Band minimum with Raman-type spin–orbit coupling, in a rectangular lattice with plane group p2mm

A spin-½ particle in the infinite plane has H = p² + 0.5 p₁σy + 0.1 σz + V, where p₁ and p₂ are the components of −i∇ along ∇x and across it (on the side of ∇y), and

V = 0.2 C₁ + 0.2 C₂
C₁ = cos y
C₂ = cos x cos y

The coordinates are the phases bᵢ·r of the cell's reciprocal basis, so ∇² = ∂x² + 0.5∂y², with energies in units of ħ²b₁²/2m. Reciprocal vectors G = (h, j) have integer entries, and |G|² = h² + 0.5j². Bound its least energy E₁ over all Bloch vectors.

Bounds are rounded outwards (lower ones down, upper ones up), and squared distances are rounded up. Percentages come from the printed numbers.

Term by term, V ≥ v = −(0.2×1 + 0.2×1) = −0.4. First bound E₀, the least energy of p² + V, whose eigenfunction is positive and so fully symmetric.

function | t = p² | mean square
f₁ = 1 | 0 | 1
f₂ = cos y | 0.5 | 1/2
f₃ = cos x | 1 | 1/2
f₄ = cos x cos y | 1.5 | 1/4
f₅ = cos 2y | 2 | 1/2
f₆ = cos x cos 2y | 3 | 1/4

C₁f₁ = f₂
C₂f₁ = f₄
Vf₁ = 0.2 f₂ + 0.2 f₄
C₁f₂ = (1/2) f₁ + (1/2) f₅
C₂f₂ = (1/2) f₃ + (1/2) f₆
Vf₂ = 0.1 f₁ + 0.1 f₃ + 0.1 f₅ + 0.1 f₆

Orthogonal to f₁ and f₂, p² + V ≥ t + v ≥ 1 − 0.4 = 0.6. So E = −0.048 is a lower bound if the Schur complement of p² + V − E on f₁ and f₂ is nonnegative. Each other function lowers that by at most the product of its couplings over t + v − E, which leaves [[a, b], [b, c]], with
a = 0.048 − 0.01/1.148 ≥ 0.0392
c = 0.274 − 0.005/0.648 − 0.005/1.648 − 0.0025/2.648 ≥ 0.2623
b = 0.1
As a > 0 and ac ≥ b², E₀ ≥ −0.048. From above, f₁ + u f₂ has energy (0.2 u + 0.25 u²)/(1 + 0.5 u²), and u = −0.37 gives E₀ ≤ −0.037. More functions give −0.0451 ≤ E₀ ≤ −0.0450.

Without V the least energy is min [p² − √(0.25 p² + 0.01)] = −0.1025, so E₁ ≥ −0.503. Multiplying the minimizing spinor plane wave by that eigenfunction gives E₁ ≤ E₀ − 0.1025 ≤ −0.147. Completing squares, H = (p₁ + 0.25σy)² + p₂² − 0.0625 + 0.1σz + V. A gauge field, even a matrix one, can't bring the kinetic energy below that of the spinor's modulus, so this diamagnetic inequality gives E₁ ≥ E₀ − 0.0625 − 0.1 ≥ −0.208. Or give a share s of p² to the spin terms and the rest to V, and add the two parts' least energies. These rows include the best of s = 0.1, 0.2, …, 0.9:

s | spin part ≥ | lattice part ≥ | E₁ ≥
0.4 | −0.173 | −0.072 | −0.245
0.6 | −0.129 | −0.100 | −0.229
0.8 | −0.111 | −0.158 | −0.269

V's symmetries, with the spin turned to match and time reversed for each reflection, leave 1/4 of the zone, a quadrilateral with corners Γ = (0, 0), Y = (0, 1/2), X = (1/2, 0) and S = (1/2, 1/2). Keep 86 spinor waves, and use H ≥ p² − 0.5 |p| − 0.5 on the rest, with |p| ≥ |G| − max |k|, in a Schur complement at energy 0.4, to get a lower matrix. Cut the domain into cells, and let μ be the lower matrix's least eigenvalue at k, which is at most the lowest band there. For any point c, μ − |k − c|² is concave in k, so its least value at the corners bounds the whole cell. With rounded entries, eight triangles give E₁ ≥ −0.162:

corners | μ there | c | squared distance to c | least difference
Γ, (0, 1/4), (1/4, 1/4) | −0.147, −0.126, −0.123 | (0.09, 0.09) | 0.013, 0.021, 0.039 | −0.162
Γ, (1/8, 0), (1/8, 1/8) | −0.147, −0.149, −0.143 | (0.07, 0.01) | 0.005, 0.004, 0.010 | −0.153
(0, 1/4), Y, (1/4, 1/4) | −0.126, −0.095, −0.123 | (0.12, 0.25) | 0.015, 0.046, 0.017 | −0.141
(1/8, 0), (1/4, 0), (1/8, 1/8) | −0.149, −0.144, −0.143 | (0.17, 0.01) | 0.003, 0.007, 0.009 | −0.152
(1/8, 1/8), (1/4, 0), (1/4, 1/4) | −0.143, −0.144, −0.123 | (0.19, 0.06) | 0.007, 0.006, 0.022 | −0.150
(1/4, 0), X, (1/4, 1/4) | −0.144, −0.079, −0.123 | (0.25, 0.04) | 0.001, 0.064, 0.023 | −0.146
(1/4, 1/4), Y, S | −0.123, −0.095, −0.035 | (0.19, 0.39) | 0.014, 0.043, 0.103 | −0.138
(1/4, 1/4), X, S | −0.123, −0.079, −0.035 | (0.32, 0.18) | 0.008, 0.049, 0.084 | −0.131

Ritz's value at about (0.147, 0), found by the bisection below, gives E₁ ≤ −0.148463. The slack is the distance to the best upper bound, as a share of E₀ − E₁ ≈ 0.103. Now bisect the worst cell repeatedly, each half keeping its parent's bound if that is better. Here the corner values and distances aren't rounded.

method | E₁ ≥ | slack | time
diamagnetic | −0.208 | 58% | –
sharing, s = 0.6 | −0.229 | 78% | –
two triangles | −0.193 | 43% | 8 ms
eight triangles | −0.160 | 11% | 43 ms
30 triangles | −0.148503 | 0.039% | 0.2 s
120 triangles | −0.148464 | 0.00097% | 0.8 s

So −0.148464 ≤ E₁ ≤ −0.148463. At Γ the band is at least −0.1463, so the minimum isn't there. The spin terms gain between 1.00 and 1.01 times what they do without V. At other couplings:

spin–orbit terms times | E₀ − E₁ | without V | a near-best k
0.5 | [0.100, 0.101] | 0.100 | (0, 0)
1 | [0.103, 0.104] | 0.103 | (0.15, 0)
1.5 | [0.159, 0.160] | 0.158 | (0.35, 0)